Bottom of the lowest band, from local energies, in a tetragonal lattice with space group P4/mcc

A particle in the infinite continuum has H = −∇² + V, where

V = 0.2 C₁ + 0.3 C₂
C₁ = cos x + cos y
C₂ = sin 2x sin y cos z − sin x sin 2y cos z

The coordinates are the phases bᵢ·r of the cell's reciprocal basis, so ∇² = ∂x² + ∂y² + 0.75∂z², with energies in units of ħ²b₁²/2m. Reciprocal vectors G = (h, j, l) have integer entries, and |G|² = h² + j² + 0.75l². Bound the least energy E₀, which is measured from V's mean.

Bounds are rounded outwards (lower ones down, upper ones up). Percentages come from the printed numbers.

Term by term V ≥ −(0.2×2 + 0.3×2) = −1, and subdividing the cell proves V ≥ v = −0.493. To improve on E₀ ≥ −0.493, write H = (∇ + ∇S)†·(∇ + ∇S) + ε, with S real and periodic. Here ε = V + ∇²S − |∇S|² is the local energy of exp(−S). The first term is nonnegative and annihilates exp(−S), so min ε ≤ E₀ ≤ max ε (Barta).

Build S from C₁ and C₂. Each symmetrized wave C below has −∇²C = tC, so its coefficient in ∇Cᵢ·∇Cⱼ is that in CᵢCⱼ times (tᵢ + tⱼ − t)/2.

wave | t | size at most
C₁ | 1 | 2
C₂ | 5.75 | 2
C₃ = cos x cos y | 2 | 1
C₄ = cos 2z | 3 | 1
C₅ = cos 2x + cos 2y | 4 | 2
C₆ = cos x cos y cos 2z | 5 | 1
C₇ = cos 2x cos 2z + cos 2y cos 2z | 7 | 2
C₈ = cos 3x cos y + cos x cos 3y | 10 | 2
C₉ = sin 3x sin y cos z − sin x sin 3y cos z | 10.75 | 2
C₁₀ = cos 3x cos y cos 2z + cos x cos 3y cos 2z | 13 | 2
C₁₁ = cos 4x + cos 4y | 16 | 2
C₁₂ = cos 3x cos 3y | 18 | 1
C₁₃ = cos 4x cos 2z + cos 4y cos 2z | 19 | 2
C₁₄ = cos 4x cos 2y + cos 2x cos 4y | 20 | 2
C₁₅ = cos 3x cos 3y cos 2z | 21 | 1
C₁₆ = cos 4x cos 2y cos 2z + cos 2x cos 4y cos 2z | 23 | 2

C₁² = 1 + 2 C₃ + (1/2) C₅, so |∇C₁|² = 1 − (1/2) C₅
C₁C₂ = (1/2) C₉, so ∇C₁·∇C₂ = −C₉
C₂² = 1/4 − (1/4) C₃ + (1/4) C₄ − (1/8) C₅ − (1/4) C₆ − (1/8) C₇ + (1/4) C₈ + (1/4) C₁₀ − (1/8) C₁₁ − (1/4) C₁₂ − (1/8) C₁₃ + (1/8) C₁₄ − (1/4) C₁₅ + (1/8) C₁₆, so |∇C₂|² = 23/16 − (19/16) C₃ + (17/16) C₄ − (15/32) C₅ − (13/16) C₆ − (9/32) C₇ + (3/16) C₈ − (3/16) C₁₀ + (9/32) C₁₁ + (13/16) C₁₂ + (15/32) C₁₃ − (17/32) C₁₄ + (19/16) C₁₅ − (23/32) C₁₆

For S = s₁C₁ + s₂C₂, ε has mean −s₁² − 1.4375 s₂², and its terms include C₁ times 0.2 − s₁ and C₂ times 0.3 − 5.75 s₂.

The coefficients 0.2 and 6/115 would make ∇²S cancel V. Tuned for a term-by-term estimate, S = 0.2 C₁ + 0.052 C₂ gives
ε = −0.043887 + 0.001 C₂ + 0.003211 C₃ − 0.002873 C₄ + 0.0212675 C₅ + 0.002197 C₆ + 0.0007605 C₇ − 0.000507 C₈ + 0.0208 C₉ + 0.000507 C₁₀ − 0.0007605 C₁₁ − 0.002197 C₁₂ − 0.0012675 C₁₃ + 0.0014365 C₁₄ − 0.003211 C₁₅ + 0.0019435 C₁₆.
The waves add up to at most 0.11419 in size, so E₀ ≥ −0.1581.

Tuned for the true minimum, S = 0.17 C₁ + 0.049 C₂ gives
ε = −0.0323514375 + 0.03 C₁ + 0.01825 C₂ + 0.0028511875 C₃ − 0.0025510625 C₄ + 0.01557546875 C₅ + 0.0019508125 C₆ + 0.00067528125 C₇ − 0.0004501875 C₈ + 0.01666 C₉ + 0.0004501875 C₁₀ − 0.00067528125 C₁₁ − 0.0019508125 C₁₂ − 0.00112546875 C₁₃ + 0.00127553125 C₁₄ − 0.0028511875 C₁₅ + 0.00172571875 C₁₆.
At (π/2, π/2, 0), ε ≈ −0.0770, and subdivision proves −0.0853 ≤ ε ≤ 0.061 everywhere.

Since min ε is concave in S, it can be maximized numerically, and then proved by subdivision. The listed waves join S in order of their terms' sizes in the last ε above. The shortfall is measured from the upper end of −0.0430075 ≤ E₀ ≤ −0.0430074, which Ritz's method and a Schur complement give in 552 fully symmetric functions (the ground state is positive, so it has that symmetry).

waves in S | rounded coefficients of C₁, C₂ | E₀ ≥ | relative shortfall | time
C₁ and C₂ | 0.17, 0.048 | −0.0849 | 97% | 0.2 s
+ C₅, C₉ | 0.19, 0.051 | −0.0600 | 40% | 0.2 s
+ C₃, C₁₅, C₁₆ | 0.20, 0.052 | −0.0519 | 21% | 2.2 s
+ C₄, C₆, C₁₂, C₁₃, C₁₄ | 0.20, 0.052 | −0.0477 | 11% | 0.7 s
+ C₇, C₈, C₁₀, C₁₁ | 0.20, 0.052 | −0.0462 | 7.4% | 0.8 s
+ 16 more from the previous row's ε | 0.20, 0.052 | −0.04324 | 0.54% | 1.4 s

Second-order perturbation theory gives −0.2²×1/1 − 0.3²×(1/4)/5.75 ≈ −0.04391, which is provably too low, by about 2.1% of |E₀|.

Scale V by λ, and compare the first row's bound and relative shortfall with those of the Schur complement on the 9 functions of least t, which lowers λV among the rest to a floor proved afresh for each λ. Barta's bounds use the unrounded coefficients.

λ | E₀ at most | floor of λV | rounded coefficients in S | Barta | Schur
1 | −0.0430074 | −0.493 | 0.17, 0.048 | −0.0849 (97%) | −0.0430088 (0.0033%)
4 | −0.55614 | −1.97 | 0.43, 0.16 | −0.751 (35%) | −0.55677 (0.11%)
16 | −4.100 | −7.88 | 0.89, 0.49 | −4.62 (13%) | −4.181 (2.0%)

The Schur bound is the higher at each of these depths.